Consistent marginals for the spin-½ Heisenberg ladder with unequal legs, and with ring exchange

Each cell n ∈ ℤ has spins aₙ and bₙ of length ½ (ħ = 1), and

H = Σₙ [aₙ·aₙ₊₁ + 0.75 bₙ·bₙ₊₁ − aₙ·bₙ + 0.2 R(aₙ, bₙ, bₙ₊₁, aₙ₊₁)],

where R is the cyclic permutation of four spins plus its inverse. Bound the ground-state energy per cell, e, by requiring a cluster's density matrix to look translation invariant.

Gaps and percentages come from the printed, rounded numbers, unless stated otherwise.

On the consecutive sites a₁, b₁, a₂, b₂, a₃ (written a₁…a₃), sharing each term equally among its copies gives

K = (1/2) (a₁·a₂ + a₂·a₃) + (3/4) b₁·b₂ − (1/2) (a₁·b₁ + a₂·b₂) + (1/5) R(a₁, b₁, b₂, a₂),

whose translates add up to H. The sectors of K begin at −1.22281 for total spin ½ (5 multiplets), −0.540 for 3/2 (4) and 0.5875 for 5/2 (1). So e ≥ −1.2229 (bounds are verified and rounded outwards). Averaged over translations, the true state has the same reduced density matrix (marginal) on a₁b₁a₂ and a₂b₂a₃, and minimizing ⟨K⟩ under that condition raises the bound to −1.1736. To see what matters, each row below requires one more operator to have the same mean on all its copies in the cluster. Each was picked for its gain and simplicity, from up to 13 tried at that step.

operator | copies' means in the previous optimal density matrix | e ≥ | part of the full gain so far | lost if only this row is dropped (from unrounded values)
bₙ·aₙ₊₁ | −0.29, −0.13 | −1.1875 | 72% | 86%
aₙ·aₙ₊₁ | −0.35, −0.58 | −1.1777 | 92% | 18%
aₙ·bₙ | 0.224, 0.213 | −1.1736 | 100% | 8%

The multipliers of these conditions add terms that cancel between translates. Rounded, they give the certificate

K′ = 0.58 a₁·a₂ + 0.42 a₂·a₃ + 0.75 b₁·b₂ + 0.09 a₁·b₁ − 1.09 a₂·b₂ + 0.2 R(a₁, b₁, b₂, a₂) − 0.4 b₁·a₂ + 0.4 b₂·a₃.

The sectors of K′ begin at −1.1746 for total spin ½, −0.647 for 3/2 and 0.5875 for 5/2. So e ≥ −1.1746. The last row's −1.1736 uses the multipliers before rounding, in a separate certificate.

On a₁…a₄, equal shares give −1.07901, and equal marginals on a₁…a₃ and a₂…a₄ give −1.0374.

operator | copies' means in the previous optimal density matrix | e ≥ | part of the full gain so far | lost if only this row is dropped (from unrounded values)
aₙ·aₙ₊₁ | −0.52, −0.24, −0.64 | −1.0402 | 93% | 74%
aₙ·bₙ | 0.235, 0.225, 0.229 | −1.0384 | 98% | 4%
bₙ·aₙ₊₁ | −0.283, −0.293, −0.326 | −1.0374 | 100% | 2%

Rounded, the multipliers of these conditions give

K″ = 0.4 a₁·a₂ + 0.5 a₂·a₃ + 0.1 a₃·a₄ + 0.375 b₁·b₂ + 0.375 b₂·b₃ − 0.1 a₁·b₁ − 0.5 a₂·b₂ − 0.4 a₃·b₃ + 0.1 R(a₁, b₁, b₂, a₂) + 0.1 R(a₂, b₂, b₃, a₃).

The multiplier of bₙ·aₙ₊₁ rounds to zero. The sectors of K″ begin at −1.03874 for total spin ½, −0.985 for 3/2, −0.371 for 5/2 and 0.5875 for 7/2. So e ≥ −1.0388. The last row's −1.0374 uses the multipliers before rounding, in a separate certificate.

Matrix-product states of bond dimension χ give e ≤ −0.820 (χ = 2), −0.942 (χ = 4), −0.961 (χ = 8), −0.965 (χ = 16) and −0.966 (χ = 32). The best product state found has −0.688, so the correlation energy is about 0.278. The table's three lower bounds impose no condition, equal means for the terms of H, and equal marginals. The gap from the third to −0.966 is given relative to the correlation energy.

best cluster tried of each length | states | no condition | terms of H | marginals | gap | time
a₁…b₂ | 16 | −1.398 | −1.398 | −1.398 | 155% | 0.02 s
a₁…a₃ | 32 | −1.2229 | −1.216 | −1.1736 | 75% | 0.03 s
a₁…b₃ | 64 | −1.044 | −1.041 | −1.039 | 26% | 0.05 s
a₁…a₄ | 128 | −1.07901 | −1.0384 | −1.0374 | 26% | 0.05 s
a₁…b₄ | 256 | −1.078 | −1.038 | −1.0374 | 26% | 0.07 s
b₁…b₅ | 512 | −1.058 | −1.021 | −1.003 | 13% | 0.2 s
a₁…b₅ | 1024 | −1.012 | −0.993 | −0.992 | 9.4% | 0.6 s
a₁…a₆ | 2048 | −1.030 | −0.993 | −0.992 | 9.4% | 5 s

Hence −0.992 ≤ e ≤ −0.966. The lower bound comes from the marginals on a₁…a₆, by a separate certificate that is not printed. On a₁…a₆, operators outside H close 4% of the gap left at −0.993.

uncertified mean | optimum on 5 spins | on 11 | trial state
aₙ·aₙ₊₁ | −0.462 | −0.407 | −0.393
bₙ·bₙ₊₁ | −0.594 | −0.406 | −0.391
aₙ·bₙ | 0.217 | 0.231 | 0.235
R(aₙ, bₙ, bₙ₊₁, aₙ₊₁) | −0.247 | −0.240 | −0.224
bₙ·aₙ₊₁ | −0.292 | −0.291 | −0.292

The optimum has entropy 1.01 bits on a₁…a₃ but 1.88 on a₁b₁a₂, a drop that no translation-invariant state can have. On a₁…a₆ the drop is 0.98 bits.

With coefficient g on O = R(aₙ, bₙ, bₙ₊₁, aₙ₊₁), equal marginals within b₁…b₅ and freshly optimized trial states with χ ≤ 16 give:

g | e ≥ | e ≤ | product state | gap | ⟨O⟩ at the optimum | in the trial state
0.1 | −0.984 | −0.946 | −0.688 | 15% | −0.146 | −0.159
0.2 | −1.003 | −0.965 | −0.688 | 14% | −0.224 | −0.223
0.3 | −1.029 | −0.991 | −0.688 | 13% | −0.298 | −0.290
0.4 | −1.070 | −1.024 | −0.688 | 14% | −1.004 | −0.402
0.6 | −1.304 | −1.206 | −0.688 | 19% | −1.257 | −1.169